Power iteration with two-sided bounds for Rydberg atoms with blockade on a graph of five sites and five bonds

The bonds ⟨ij⟩ are 1–2, 1–3, 2–3, 3–4, 4–5. Each atom is 0 or 1 (excited, at energy δ), and bonded atoms are never both excited. Each allowed flip has amplitude −g. Enclose the lowest eigenvalue E₀ for
  (a) g = 3 on sites 4, 5 and 1 elsewhere; δ = −2 on sites 1, 2 and −1 elsewhere
  (b) g = 1; δ = 2
  (c) g = 3; δ = −2

Bounds are rounded outwards (lower ones down, upper ones up). Percentages come from the rounded numbers as printed.

(a) No off-diagonal element is positive, so by Perron–Frobenius some ground state is nonnegative and has every symmetry. Up to the site permutation (1 2), the amplitudes (with their weights) are ψ₁ on 00000 (1), ψ₂ on 10000 (2), ψ₃ on 00100 (1), ψ₄ on 00010 (1), ψ₅ on 00001 (1), ψ₆ on 10010 (2), ψ₇ on 10001 (2), ψ₈ on 00101 (1). The weight w counts the configurations that share an amplitude. H is symmetric for the squared norm Σ wψ², and ⟨H⟩ = Σ wψ(Hψ)/Σ wψ². On the amplitudes, H acts as
  (Hψ)₁ = −2ψ₂ − ψ₃ − 3ψ₄ − 3ψ₅
  (Hψ)₂ = −ψ₁ − 2ψ₂ − 3ψ₆ − 3ψ₇
  (Hψ)₃ = −ψ₁ − ψ₃ − 3ψ₈
  (Hψ)₄ = −3ψ₁ − ψ₄ − 2ψ₆
  (Hψ)₅ = −3ψ₁ − ψ₅ − 2ψ₇ − ψ₈
  (Hψ)₆ = −3ψ₂ − ψ₄ − 3ψ₆
  (Hψ)₇ = −3ψ₂ − ψ₅ − 3ψ₇
  (Hψ)₈ = −3ψ₃ − ψ₅ − 2ψ₈

For any positive ψ, E₀ lies between the least and the greatest ratio Hψ/ψ (Collatz–Wielandt), taken entry by entry. A well-chosen constant minus H amplifies the ground state. Apply 1 − H repeatedly, removing common factors. Each row gives valid bounds, rounded outwards, with the first entry that sets each, and the best are kept:
ψ | Hψ | least ratio | greatest ratio
(1, 1, 1, 1, 1, 1, 1, 1) | (−9, −9, −5, −6, −7, −7, −7, −6) | −9.0000 (ψ₁) | −5.0000 (ψ₃)
(10, 10, 6, 7, 8, 8, 8, 7) | (−71, −78, −37, −53, −61, −61, −62, −40) | −7.8000 (ψ₂) | −5.7142 (ψ₈)
(81, 88, 43, 60, 69, 69, 70, 47) | (−606, −674, −265, −441, −499, −531, −543, −292) | −7.7572 (ψ₇) | −6.1627 (ψ₃)
(687, 762, 308, 501, 568, 600, 613, 339) | (−5039, −5850, −2012, −3762, −4194, −4587, −4693, −2170) | −7.6772 (ψ₂) | −6.4011 (ψ₈)
The last ψ has ⟨H⟩ = −29257491/3888205 ≤ −7.5246.

Hence −7.6772 ≤ E₀ ≤ −7.5246, a gap of 3.4% of the trial energy's depth below the best unsymmetrized configuration (at −3). Numerically (uncertified) E₀ ≈ −7.5568, so the lower bound has 79% of the slack.

(b) Now
  (Hψ)₁ = −2ψ₂ − ψ₃ − ψ₄ − ψ₅
  (Hψ)₂ = −ψ₁ + 2ψ₂ − ψ₆ − ψ₇
  (Hψ)₃ = −ψ₁ + 2ψ₃ − ψ₈
  (Hψ)₄ = −ψ₁ + 2ψ₄ − 2ψ₆
  (Hψ)₅ = −ψ₁ + 2ψ₅ − 2ψ₇ − ψ₈
  (Hψ)₆ = −ψ₂ − ψ₄ + 4ψ₆
  (Hψ)₇ = −ψ₂ − ψ₅ + 4ψ₇
  (Hψ)₈ = −ψ₃ − ψ₅ + 4ψ₈

Apply 4 − H repeatedly:
ψ | Hψ | least ratio | greatest ratio
(1, 1, 1, 1, 1, 1, 1, 1) | (−5, −1, 0, −1, −2, 2, 2, 2) | −5.0000 (ψ₁) | 2.0000 (ψ₆)
(9, 5, 4, 5, 6, 2, 2, 2) | (−25, −3, −3, −3, −3, −2, −3, −2) | −2.7778 (ψ₁) | −0.5000 (ψ₅)
(61, 23, 19, 23, 27, 10, 11, 10) | (−115, −36, −33, −35, −39, −6, −6, −6) | −1.8853 (ψ₁) | −0.5454 (ψ₇)
(359, 128, 109, 127, 147, 46, 50, 46) | (−639, −199, −187, −197, −211, −71, −75, −72) | −1.7800 (ψ₁) | −1.4353 (ψ₅)
The last ψ has ⟨H⟩ = −374108/222616 ≤ −1.6805.

Hence −1.7800 ≤ E₀ ≤ −1.6805, a gap of 5.9% of the trial energy's depth below the best unsymmetrized configuration (at 0). Numerically E₀ ≈ −1.6850, so the lower bound has 95% of the slack.

(c) Now
  (Hψ)₁ = −6ψ₂ − 3ψ₃ − 3ψ₄ − 3ψ₅
  (Hψ)₂ = −3ψ₁ − 2ψ₂ − 3ψ₆ − 3ψ₇
  (Hψ)₃ = −3ψ₁ − 2ψ₃ − 3ψ₈
  (Hψ)₄ = −3ψ₁ − 2ψ₄ − 6ψ₆
  (Hψ)₅ = −3ψ₁ − 2ψ₅ − 6ψ₇ − 3ψ₈
  (Hψ)₆ = −3ψ₂ − 3ψ₄ − 4ψ₆
  (Hψ)₇ = −3ψ₂ − 3ψ₅ − 4ψ₇
  (Hψ)₈ = −3ψ₃ − 3ψ₅ − 4ψ₈

Apply 1 − H repeatedly:
ψ | Hψ | least ratio | greatest ratio
(1, 1, 1, 1, 1, 1, 1, 1) | (−15, −11, −8, −11, −14, −10, −10, −10) | −15.0000 (ψ₁) | −8.0000 (ψ₃)
(16, 12, 9, 12, 15, 11, 11, 11) | (−180, −138, −99, −138, −177, −116, −125, −116) | −11.8000 (ψ₅) | −10.5454 (ψ₆)
(196, 150, 108, 150, 192, 127, 136, 127) | (−2250, −1677, −1185, −1650, −2169, −1408, −1570, −1408) | −11.5442 (ψ₇) | −10.9722 (ψ₃)
The last ψ has ⟨H⟩ = (−441000 − 503100 − 127980 − 247500 − 416448 − 357632 − 427040 − 178816)/(38416 + 45000 + 11664 + 22500 + 36864 + 32258 + 36992 + 16129) ≤ −11.2562.

Hence −11.5442 ≤ E₀ ≤ −11.2562, a gap of 4.0% of the trial energy's depth below the best unsymmetrized configuration (at −4). Numerically E₀ ≈ −11.2623, so the lower bound has 98% of the slack.